A moment hierarchy for spins 1 on an elongated pentagonal cupola

All 25 sites have spin s = 1. H = Σ J Sᵢ·Sⱼ over 45 bonds:
J = 1 on the path 1–2–…–10, the path 11–12–…–20, the path 21–22–…–25, 1–10, 1–11, 1–21, 2–12, 2–21, 3–13, 3–22, 4–14, 4–22, 5–15, 5–23, 6–16, 6–23, 7–17, 7–24, 8–18, 8–24, 9–19, 9–25, 10–20, 10–25, 11–20, 21–25
It has 8.5×10¹¹ states and 10 site symmetries. Enclose its ground-state energy E₀.

Bounds are rounded outwards (lower ones down, upper ones up). Gaps and percentages come from the printed bounds.

Luttinger–Tisza. As a matrix, J + diag(μ) ⪰ 0 for μ = 3.07 on {1…10}, 2.94 on {11…20} and 2.35 on {21…25}. Then H + ½Σ μSᵢ² is a sum of squares, and E₀ ≥ −½Σ μ s(s+1) = −½(10×3.07×2 + 10×2.94×2 + 5×2.35×2) ≥ −71.850. With s² instead, unentangled states have ⟨H⟩ ≥ −35.925.

Or split H into solvable pieces and their symmetry images, and add up the minima. S(A) sums the spins on the sites A:
  0.5 S₁·S(2,10,11,21) ≥ −0.5×1×(4 + 1) = −2.5 [10 images]
  0.5 S₂₁·S(1,2,22,25) ≥ −0.5×1×(4 + 1) = −2.5 [5 images]
  0.5 S₁₁·S(1,12,20) ≥ −0.5×1×(3 + 1) = −2 [10 images]
Pairs in several pieces get their full J: 2×0.5 = 1 on 1–2, 1–10, 1–11, 1–21, 11–12, 11–20, 21–22 (and pairs equivalent by symmetry). So E₀ ≥ −10×2.5 − 5×2.5 − 10×2 = −57.5. Luttinger–Tisza's optimum would make 0.5 S₁₁·S(1,12,20) ≈ −2.94, below its minimum.

Singlets on 1–21, 2–3, 4–22, 5–23, 6–7, 8–24, 9–25, 10–20, 12–13, 14–15, 16–17, 18–19 give E₀ ≤ −12×2 = −24.

Matrix-product states of spin 0 keeping 10, 30, 100 and 300 multiplets (40 s) certify E₀ ≤ −44.112, −45.650, −46.053 and −46.106. From below, minimize ⟨H⟩ over moments that obey ⟨O†O⟩ ≥ 0 for O in a growing span of operators, and two commutator conditions that any ground state meets. Quadratics are Sᵢ·Sⱼ, Sᵢ×Sⱼ and the symmetric traceless tensors SᵢᵃSⱼᵇ (also with i = j). Gaps are relative to the best trial energy, −46.106:
  the identity and the 25 spins, which is Luttinger–Tisza with the best μ (36 moments, <0.1 s): E₀ ≥ −71.768, gap 56%
  + quadratics on the 45 bonds (483 moments, 0.3 s): E₀ ≥ −48.365, gap 4.9%
  + quadratics on 120 pairs within distance 2 (2033 moments, 6 s): E₀ ≥ −47.934, gap 4.0%
  + ⟨[H, Sᵢ·Sⱼ×Sₖ]⟩ = 0 on connected sites (2033 moments, 6 s): E₀ ≥ −47.933, gap 4.0%
  + ⟨[O†, [H, O]]⟩ ≥ 0 on bonds (2033 moments, 6 s): E₀ ≥ −47.913, gap 3.9%
So −1.9166 ≤ E₀/25 ≤ −1.8442. Entanglement gains at least −35.925 + 46.106 = 10.181, and the enclosure's width, 1.807, is 18% of that.

The quadratics gain 23.834 in reaching −47.934. That bound falls to −49.873 (8% of the gain lost) without Sᵢ·Sⱼ, falls to −59.665 (49% of the gain lost) without Sᵢ×Sⱼ and barely changes without the tensors.

Uncertified mean ⟨Sᵢ·Sⱼ⟩ in the last relaxation (trial state in brackets), for 70 of the 300 pairs:
  distance 1: −0.832 (−0.895) on 5 pairs like 1–2, −1.284 (−1.289) on 5 pairs like 1–10, −1.279 (−1.276) on 10 pairs like 1–11, −0.609 (−0.433) on 10 pairs like 1–21, −1.213 (−1.178) on 5 pairs like 11–12, −1.282 (−1.253) on 5 pairs like 11–20, −1.195 (−1.187) on 5 pairs like 21–22
  distance 2: 0.557 (0.598) on 10 pairs like 1–3
  distance 3: −0.676 (−0.592) on 5 pairs like 1–4
  distance 4: 0.636 (0.538) on 10 pairs like 1–5
The pieces' gap of 25% arises as the trial state's unrounded correlations give 0.5 S₁·S(2,10,11,21) ≈ −1.95 against −2.5, 0.5 S₂₁·S(1,2,22,25) ≈ −1.62 against −2.5 and 0.5 S₁₁·S(1,12,20) ≈ −1.85 against −2.

With ⟨H⟩ at most the trial energy, quadratics and commutators certify that in any ground state ⟨Sᵢ·Sⱼ⟩, averaged over the 10 pairs like 1–21, is in [−0.991, −0.142], out of [−2, 1]. Likewise S(S+1) ≤ 18, so the total spin is at most 3.